The occupation of π₄ in cyclopentadienone from energy bounds alone

Cyclopentadienone, C₅H₄O, is the planar ring C(O)–CH–CH–CH–CH, numbered 1 to 5 in that order, with O6 on C1. The ring atoms lie on a circle in the yz plane, with z pointing from its centre to C1 and numbers increasing from +z towards +y, and outside bonds are radial. Its bonds, and their symmetric copies, are C1–C2 = 1.51, C2–C3 = 1.35, C3–C4 = 1.49, C1–O6 = 1.21 and C–H = 1.09 Å. Ĥ is the Coulomb Hamiltonian of 6 π electrons (36 more are frozen) in 6 orbitals: π₁² π₂² π₃² of Hartree–Fock (RHF) in cc-pVDZ, and the 3 virtual π combinations closest to the STO-3G space. Its rounded integrals define a finite-basis problem, not the continuum one. Energies are in mEh, with totals counted from E(RHF) = −266.500 Eh. The Fock levels are π₁ −562 (37% on O6), π₂ −447 (28% on O6), π₃ −338 (33% each on C2 and C5), π₄ 112 (20% each on C1 and O6), π₅ 342 (33% each on C3 and C4) and π₆ 367 (43% on C1). Percentages are uncertified weights of orbitals on atoms and, below, of vectors in excitations i → a of the RHF determinant (only the largest are listed).

ψ is the lowest of 95 ¹A₁ states (in C₂v), and A is the occupation of π₄, the number of electrons in that orbital. Operators are projected on these states. Enclose ⟨A⟩ in ψ from the concavity of the lowest energy of Ĥ + λA, using a sharp floor under the second level and these trial states, found anew at each λ in fixed orbitals: Ritz vectors in the Hartree–Fock determinant's Krylov spaces. Bounds are rounded outwards. Widths are taken from the printed bounds; other table entries, intermediate steps and diagnostics use unrounded values.

As exceptions, the worked example's bounds on ⟨A⟩, its δ, each λ* and ratios quoted in the text come from the printed numbers. The Ritz bound U is rounded up, and Temple's L down.

The RHF value is 0. A's spectrum lies between A₋ = 0 and A₊ = 2. With ψ as a trial state, the lowest ¹A₁ level of Ĥ + λA obeys E₀(λ) ≤ E₀(0) + λ⟨A⟩. So ⟨A⟩ is enclosed by a Ritz bound U ≥ E₀(0) and Temple's L = E − σ²/(β − E) ≤ E₀(±λ), where E and σ are a trial state's mean energy and spread. β is the second level (at λ = 0, 28% π₃² → π₄²) rounded down, and is proved by an untimed Cholesky factorization after lifting the lowest state. λ is in mEh.

Krylov 4 (4 functions) has U = −82.07. At λ = 100, L = −73.174 − 17.937²/(328 + 73.174) ≈ −73.98, so ⟨A⟩ ≥ (−73.98 + 82.07)/100 ≈ 0.08. At λ = −50, L = −88.018 − 31.257²/(168 + 88.018) ≈ −91.84, so ⟨A⟩ ≤ (−82.07 + 91.84)/50 ≈ 0.20.
λ | E | σ | β | L | ⟨A⟩
−200 | −117.99 | 69.5 | −69 | −216.62 | ≤ 0.68
−100 | −95.48 | 40.0 | 92 | −104.01 | ≤ 0.22
−50 | −88.02 | 31.3 | 168 | −91.84 | ≤ 0.20
−20 | −84.30 | 27.3 | 210 | −86.84 | ≤ 0.24
−10 | −83.17 | 26.2 | 223 | −85.41 | ≤ 0.34
0 | −82.08 | 25.1 | 235 | −84.07 | –
20 | −80.02 | 23.2 | 259 | −81.61 | ≥ 0.02
50 | −77.22 | 20.8 | 289 | −78.41 | ≥ 0.07
100 | −73.17 | 17.9 | 328 | −73.98 | ≥ 0.08
200 | −66.78 | 15.1 | 366 | −67.31 | ≥ 0.07
500 | −55.00 | 15.9 | 398 | −55.56 | ≥ 0.05

Summed over excited states, the uncertified curvature −E₀″(0) is χ = 2×0.116²/394 (26% π₁ → π₄) + 2×0.127²/424 (41% π₂ → π₄) + 2×0.157²/668 (35% π₁ → π₆) + 2×0.194²/883 (30% π₁² → π₄²) + … ≈ 0.000540. If the uncertainty δ = U − L(0) = 2.00 and χ stayed constant, ±λ would give a width of 2δ/λ + χλ, which is least, 0.093, at λ* = √(4.00/0.000540) ≈ 86. Of the actual 0.12, rounding aside, about 51% comes from the errors of L, 32% from curvature and the rest from the error of U. Upper bounds E cannot replace L: doing so at λ = ±20 would claim [0.1027, 0.1113], and miss the true 0.1140.

For each trial space, trying round λ in a range set by λ*, the excitation gap and A's spread, and with the width in units of 0.114, the distance from RHF's 0 to the uncertified true 0.114:
trial | dimension | ms each | δ | λ* | best λ tried | lower | upper | width
RHF | 1 | <0.1 | 270 | 1000 | 1000, −100 | A₋ | A₊ | 18
Krylov 2 | 2 | <0.1 | 34 | 350 | 500, −100 | 0.01 | 0.92 | 8.0
Krylov 4 | 4 | 0.1 | 2.0 | 86 | 100, −50 | 0.08 | 0.20 | 1.1
Krylov 6 | 6 | 0.2 | 0.13 | 22 | ±20 | 0.104 | 0.129 | 0.22
Krylov 8 | 8 | 0.2 | 0.0098 | 6.0 | ±5 | 0.1109 | 0.1176 | 0.059
Krylov 12 | 12 | 0.3 | 3.8×10⁻⁵ | 0.38 | ±0.5 | 0.11381 | 0.11424 | 0.0038

From Krylov 4 to Krylov 12, δ shrinks 53000-fold and the width 280-fold. The largest changes of occupation from RHF are π₁ −0.056, π₂ −0.076, π₃ −0.088, π₄ +0.114 and π₅ +0.056 (uncertified).